An entropy bound for a polygonal well

(a) A particle in the plane has H = −∇² + N² (ħ²/2m = 1), where N = max[−3x − y, 2x − 3y, 2x − 2y, x, 3y − 3x]. Enclose its lowest energy E₀.
(b) As in (a), with N = max[3y − 3x, −3x − y, 2x − 3y, 3x].
(c) As in (a), with N = max[3y − 3x, −3x − y, 2x − 3y, 4x].

Bounds are rounded outwards (lower ones down, upper ones up). Percentage gaps come from the rounded numbers as printed.

(a) Cut the polygon N ≤ 1 into triangles from the origin. The polygon's sides are
  −3x − y = 1 from (−1/3, 0) to (−2/11, −5/11): area 5/66, |∇N|² = 10
  2x − 3y = 1 from (−2/11, −5/11) to (1/2, 0): area 5/44, |∇N|² = 13
  2x − 2y = 1 from (1/2, 0) to (1, 1/2): area 1/8, |∇N|² = 8
  x = 1 from (1, 1/2) to (1, 4/3): area 5/12, |∇N|² = 1
  3y − 3x = 1 from (1, 4/3) to (−1/3, 0): area 2/9, |∇N|² = 18
So its area is A = 5/66 + 5/44 + 1/8 + 5/12 + 2/9 = 755/792, and |∇N|² has the mean μ = (25/33 + 65/44 + 1 + 5/12 + 4)/(755/792) = 1212/151.

The logarithmic Sobolev inequality and Gibbs's principle give βE₀ ≥ 2 + ln(πβ/Z) for every β > 0, where Z = ∫exp(−βN²) = A/β. The best β makes the right side 2. The logarithmic Sobolev bound is E₀ ≥ 2√(π/A) = 2√(792π/755) = 12√16610·√π/755 > 3.63.

The state exp(−aN²/2) has the energy μa + 1/a. The best width of the trial state gives E₀ ≤ 2√μ = 2√(1212/151) = 4√45753/151 < 5.67.

So 3.63 ≤ E₀ ≤ 5.67, a gap of 36% of the upper bound. A grid gives about 4.45 (uncertified).

(b) The polygon's sides are
  3y − 3x = 1 from (1/3, 2/3) to (−1/3, 0): area 1/9, |∇N|² = 18
  −3x − y = 1 from (−1/3, 0) to (−2/11, −5/11): area 5/66, |∇N|² = 10
  2x − 3y = 1 from (−2/11, −5/11) to (1/3, −1/9): area 17/198, |∇N|² = 13
  3x = 1 from (1/3, −1/9) to (1/3, 2/3): area 7/54, |∇N|² = 9
So its area is A = 1/9 + 5/66 + 17/198 + 7/54 = 239/594, and |∇N|² has the mean μ = (2 + 25/33 + 221/198 + 7/6)/(239/594) = 2994/239.

The logarithmic Sobolev bound is E₀ ≥ 2√(π/A) = 2√(594π/239) = 6√15774·√π/239 > 5.58.

The best width of the trial state gives E₀ ≤ 2√μ = 2√(2994/239) = 2√715566/239 < 7.08.

So 5.58 ≤ E₀ ≤ 7.08, a gap of 21% of the upper bound. A grid gives about 5.97 (uncertified).

(c) The polygon's sides are
  3y − 3x = 1 from (1/4, 7/12) to (−1/3, 0): area 7/72, |∇N|² = 18
  −3x − y = 1 from (−1/3, 0) to (−2/11, −5/11): area 5/66, |∇N|² = 10
  2x − 3y = 1 from (−2/11, −5/11) to (1/4, −1/6): area 19/264, |∇N|² = 13
  4x = 1 from (1/4, −1/6) to (1/4, 7/12): area 3/32, |∇N|² = 16
So its area is A = 7/72 + 5/66 + 19/264 + 3/32 = 1073/3168, and |∇N|² has the mean μ = (7/4 + 25/33 + 247/264 + 3/2)/(1073/3168) = 540/37.

The logarithmic Sobolev bound is E₀ ≥ 2√(π/A) = 2√(3168π/1073) = 24√23606·√π/1073 > 6.09.

The best width of the trial state gives E₀ ≤ 2√μ = 2√(540/37) = 12√555/37 < 7.65.

So 6.09 ≤ E₀ ≤ 7.65, a gap of 20% of the upper bound. A grid gives about 6.47 (uncertified).